Error bounds on the electric field gradient at O in trans-nitrous acid

trans-Nitrous acid, HONO, is a chain H–O–N–O′ with dihedral angle τ (0° is cis), with z pointing from O to N and H in the yz plane on the +y side. It has O–H = 0.97 Å, O–N = 1.40 Å, O′–N = 1.17 Å, ∠HON = 103°, ∠O′NO = 111° and τ = 180°. Ĥ is the Coulomb Hamiltonian of 14 electrons (10 more are frozen) in 10 orbitals: 6a′² 7a′² 8a′² 1a″² 9a′² 2a″² 10a′² of Hartree–Fock (RHF) in cc-pVDZ, and the lowest 3 of the 4 virtual combinations closest to the STO-3G space. Its rounded integrals define a finite-basis problem, not the continuum one. Energies are in mEh, with totals counted from E(RHF) = −204.658 Eh. The Fock levels are 6a′ −941 (37% on O′), 7a′ −784, 8a′ −725 (45% on O′), 1a″ −681 (40% on N), 9a′ −615 (47% on O), 2a″ −519 (67% on O), 10a′ −451 (46% on O′), 3a″ 158 (57% on N), 11a′ 431 (50% on N) and 12a′ 521 (58% on H). Percentages are uncertified weights of orbitals on atoms and, below, of vectors in excitations i → a of the RHF determinant (only the largest are listed).

ψ is the lowest of 2528 ¹A′ states (in Cs), and A is the electric field gradient at O, Σq(3x² − r²)/r⁵ over all other charges q, about that nucleus (in a.u.). Operators are projected on these states. Enclose ⟨A⟩ in ψ from the means E, a and standard deviations σ, Δ of Ĥ, A in trial states φ: configuration interaction truncated by excitation rank. A sharp floor under the second level may be used. Bounds are rounded outwards. Widths are taken from the printed bounds; other table entries, intermediate steps and diagnostics use unrounded values.

As an exception, ratios quoted in the text come from the printed numbers. Bounds on sin θ are rounded up, and the worst-case cos θ down.

The one-electron matrix of A has the rounded eigenvalues −3.55, −0.01, 0.01, 0.02 (×2), 0.03 (×2), 0.1, 2.16, 2.59, and the nuclei and frozen electrons add −0.26. Filling the unrounded ones from either end with 7 pairs gives A₋ = −7.2 ≤ A ≤ A₊ = 9.7. Shell by shell, RHF gives −0.260 (nuclei and frozen electrons) + 2×0.287 (6a′) + 2×0.561 (7a′) + 2×0.356 (8a′) − 2×0.869 (1a″) + 2×0.737 (9a′) − 2×2.319 (2a″) + 2×0.498 (10a′) ≈ −1.76. The determinant's Δ² = 2×0.899² (2a″ → 3a″) + 2×0.818² (7a′ → 12a′) + 2×0.714² (9a′ → 12a′) + 2×0.703² (10a′ → 11a′) + 2×0.562² (1a″ → 3a″) + 2×0.560² (8a′ → 11a′) + … ≈ 2.73², and its σ² = 382² is 12% 1a″² → 3a″², 6.9% 2a″ 10a′ → 3a″ 11a′ and 6.3% 7a′ 1a″ → 3a″ 11a′. The second ¹A′ level (62% 2a″ → 3a″), rounded down, is β = 195. A verified Cholesky factorization of Ĥ − β plus a rank-one term proves that only ψ lies below it (this step needs the whole matrix, and is not timed below).

Write ψ = φ cos θ + χ sin θ, with χ ⊥ φ. Any admixture of levels above β adds to the spread of φ's energy, so (Temple, Eckart) tan θ ≤ σ/(β − E), which for CISD is 130.2/(195 + 98.6): at worst, sin θ = 0.406 and cos θ = 0.9138. If B ⪰ 0 has mean b in φ, Cauchy–Schwarz gives ⟨B⟩ ≥ ⟨ψ|B|φ⟩²/b ≥ (b cos θ − Δ sin θ)²/b for a positive bracket (Weinhold). Here a = −1.57 and Δ = 2.781. For B = A + 7.2 the bracket is 5.63×0.9138 − 2.781×0.406 = 4.02, so ⟨A⟩ ≥ −7.2 + 4.02²/5.63 ≈ −4.4. For B = 9.7 − A the bracket is 11.27×0.9138 − 2.781×0.406 = 9.17, so ⟨A⟩ ≤ 9.7 − 9.17²/11.27 ≈ 2.3.

The same steps for each trial state, with the milliseconds taken to find it, give:
φ | dimension | ms | E | σ | a | Δ | sin θ ≤ | lower | upper
RHF | 1 | <0.1 | 0.0 | 382 | −1.76 | 2.73 | 0.891 | A₋ | 9.1
CISD | 136 | 1 | −98.6 | 130 | −1.57 | 2.78 | 0.406 | −4.4 | 2.3
CISDT | 604 | 19 | −102.5 | 94.9 | −1.51 | 2.82 | 0.304 | −3.6 | 1.1
CISDTQ | 1528 | 310 | −105.8 | 21.0 | −1.51 | 2.81 | 0.0696 | −1.93 | −1.07
CISDTQ5 | 2268 | 920 | −105.9 | 9.06 | −1.51 | 2.81 | 0.0301 | −1.69 | −1.33

The RHF value, −1.758, is first excluded by CISDTQ5, and that proves that correlation in this space raises ⟨A⟩ by 0.06 to 0.43 a.u. ⟨A⟩ is negative, as CISDTQ is the first to prove. The width at CISDTQ5 is 147% of 0.245, the distance from RHF's −1.758 to the uncertified true −1.513.

Diagonalization (uncertified) gives E₀ = −105.90 and ⟨A⟩ = −1.513, and locates the slack. For some of the trial states, the table compares the bound on sin θ that an exact E₀ would allow with the true value, and then shows what the error χ is made of and how much it changes ⟨A⟩:
φ | E − E₀ | Eckart's √((E − E₀)/(β − E₀)) | true sin θ | χ | unsigned cosine of χ and (A − a)φ | linear term, sin 2θ ⟨χ, Aφ⟩ | ⟨A⟩ − a
CISD | 7.3 | 0.16 | 0.066 | 51% triples | 0.13 | 0.047 | 0.057
CISDT | 3.4 | 0.11 | 0.038 | 89% quadruples | 0.0074 | −0.0016 | −0.00018
CISDTQ | 0.12 | 0.020 | 0.0059 | 79% 5-fold excitations | 0.038 | 0.0013 | 0.0014
CISDTQ5 | 0.021 | 0.0083 | 0.0023 | 98% 6-fold excitations | 0.0090 | −0.00012 | −0.00011

At CISDT, the bound on sin θ is 8.0 times the truth: it allows for an error only 301 above E₀, while the root-mean-square excitation is 2500. For CISDT, (A − a)φ is 90% singles and χ mainly quadruples, and taking the two as parallel overstates the linear term 140-fold.

With CISDTQ5's sin θ ≤ 0.0301, the same quantity at some other places is bounded too:
place | range | RHF | a | Δ | lower | upper
N | [−5.2, 4.78] | 1.04 | 0.82 | 1.95 | 0.69 | 0.95
O′ | [−8.2, 6.3] | 1.71 | 1.55 | 2.70 | 1.38 | 1.72

This proves the order O < N < O′.

Varying O′–N, with new orbitals, CISDTQ5 gives:
O′–N | β − E | σ | sin θ ≤ | range | a | Δ | lower | upper
1.00 Å | 352 | 7.71 | 0.0220 | [−7.1, 9.6] | −1.44 | 2.68 | −1.57 | −1.32
1.17 Å | 301 | 9.06 | 0.0301 | [−7.2, 9.7] | −1.51 | 2.81 | −1.69 | −1.33
1.40 Å | 247 | 16.1 | 0.0652 | [−7.3, 7.1] | −1.49 | 2.49 | −1.84 | −1.13
1.60 Å | 175 | 20.8 | 0.118 | [−7.4, 7.1] | −1.4 | 2.56 | −2.2 | −0.7
1.90 Å | 108 | 17.9 | 0.165 | [−7.4, 7.1] | −1.6 | 2.44 | −2.6 | −0.6